Glauber dynamics of the Ising ferromagnet in a field on the square lattice

Every site of the square lattice (each site has 4 neighbours) has a spin + or −. A configuration's weight has a factor 3/2 per bond with equal spins and 2 per +. At rate 1 each site is redrawn given the rest. Bound the generator's least nonzero decay rate Δ, for all large periodic systems whose sides are multiples of 6 cells.

All bounds and ranges are rounded outwards (lower limits down, upper ones up). The percentage width comes from the printed bounds.

Dobrushin's bound. A one-site difference between two coupled copies heals at rate 1. It spreads to a neighbour no faster than its influence, the total variation by which it changes that neighbour's law. So Δ ≥ 1 − Σ influence. Throughout, outside neighbours are treated as independent, even if shared or adjacent, which only adds cases. A site's law, as one neighbour (the partner) changes, with one row for each value of its odds:
other neighbours | odds +:− without the partner | P(+) if the partner is +, − | influence
+++ | 27:4 | 81/89, 9/11 | 90/979
++− | 3:1 | 9/11, 2/3 | 5/33
+−− | 4:3 | 2/3, 8/17 | 10/51
−−− | 16:27 | 8/17, 32/113 | 360/1921
Here 1 − (4·10/51) gives Δ ≥ 11/51.

Pairs. Minus the generator is a sum H of projectors hₓ = 1 − (conditional average over site x), which commute unless adjacent, so H² ≥ H + Σ{h,h′} over bonds. Also {h,h′} ≥ −c(h + h′), with c the two sites' maximal correlation given the rest. The largest distinct values:
their odds without each other | joint weights | c²
4:3, 4:3 | [[16,8], [8,9]] | 80²/(24·17·24·17) = 100/2601
So the largest c equals the largest influence, and this gains nothing on Dobrushin.

The coefficient of h may depend on the other sites, which h leaves alone. An exact check shows {h,h′} + ah + a′h′ ≥ 0 with these a, listed by the site's odds without its partner, for partner +, −:
27:4 → 0.17, 0.02; 3:1 → 0.22, 0.06; 4:3 → 0.28, 0.12; 16:27 → 0.33, 0.17
Over its bonds, a site's a add up to 4·0.17 = 0.68 amid ++++; 0.02 + 3·0.22 = 0.68 amid +++−; 2·0.06 + 2·0.28 = 0.68 amid ++−−; 3·0.12 + 0.33 = 0.69 amid +−−−; 4·0.17 = 0.68 amid −−−−. The largest possible sum is 0.69, so Δ ≥ 0.31.

Clusters. A semidefinite program shares the products in H² among the bonds and the connected sets of k sites, so that each set's Σb{h,h′} + Σah is ≥ 0 for every boundary. Then Δ ≥ 1 − Σa, summed over the sets that contain a site.
k | shapes | boundary cases | Δ ≥ (each a constant) | Δ ≥ (each a depends on the neighbours) | unknowns in the latter | seconds
2 | 1 | 10 | 0.215 | 0.346 | 8 | 0.04
3 | 1 | 40 | 0.223 | 0.377 | 27 | 0.1
4 | 3 | 149 | 0.249 | 0.416 | 61 | 2
5 | 4 | 663 | 0.276 | 0.460 | 153 | 49
Without the positive products of non-neighbours, k = 5 gives 0.365.

Upper bound. Δ ≤ ⟨H²⟩/⟨H⟩ for any test function. Take Σεₓuₓ, with u = 1, −1 on +, − and ε of one sign. With dₓ = hₓuₓ, the ratio is 1 + 2Σ_bonds Re(ε*ε′)⟨dd′⟩/Σ_sites |ε|²⟨d²⟩. Each average lies between its extremes over all boundary conditions of a surrounding patch:
patch | ⟨d²⟩ | ⟨dd′⟩ | Δ ≤
8 sites (0.01 s) | 0.456 to 0.756 | −0.133 to −0.051 | 0.731
10 sites (0.01 s) | 0.467 to 0.696 | −0.117 to −0.052 | 0.702
14 sites (0.02 s) | 0.478 to 0.633 | −0.0951 to −0.0555 | 0.650
20 sites (0.7 s) | 0.487 to 0.562 | −0.0792 to −0.0577 | 0.590
Per cell, the last is 1 + (−4·0.0577)/(0.562). So 0.460 ≤ Δ ≤ 0.590, a width of 22% of the upper bound.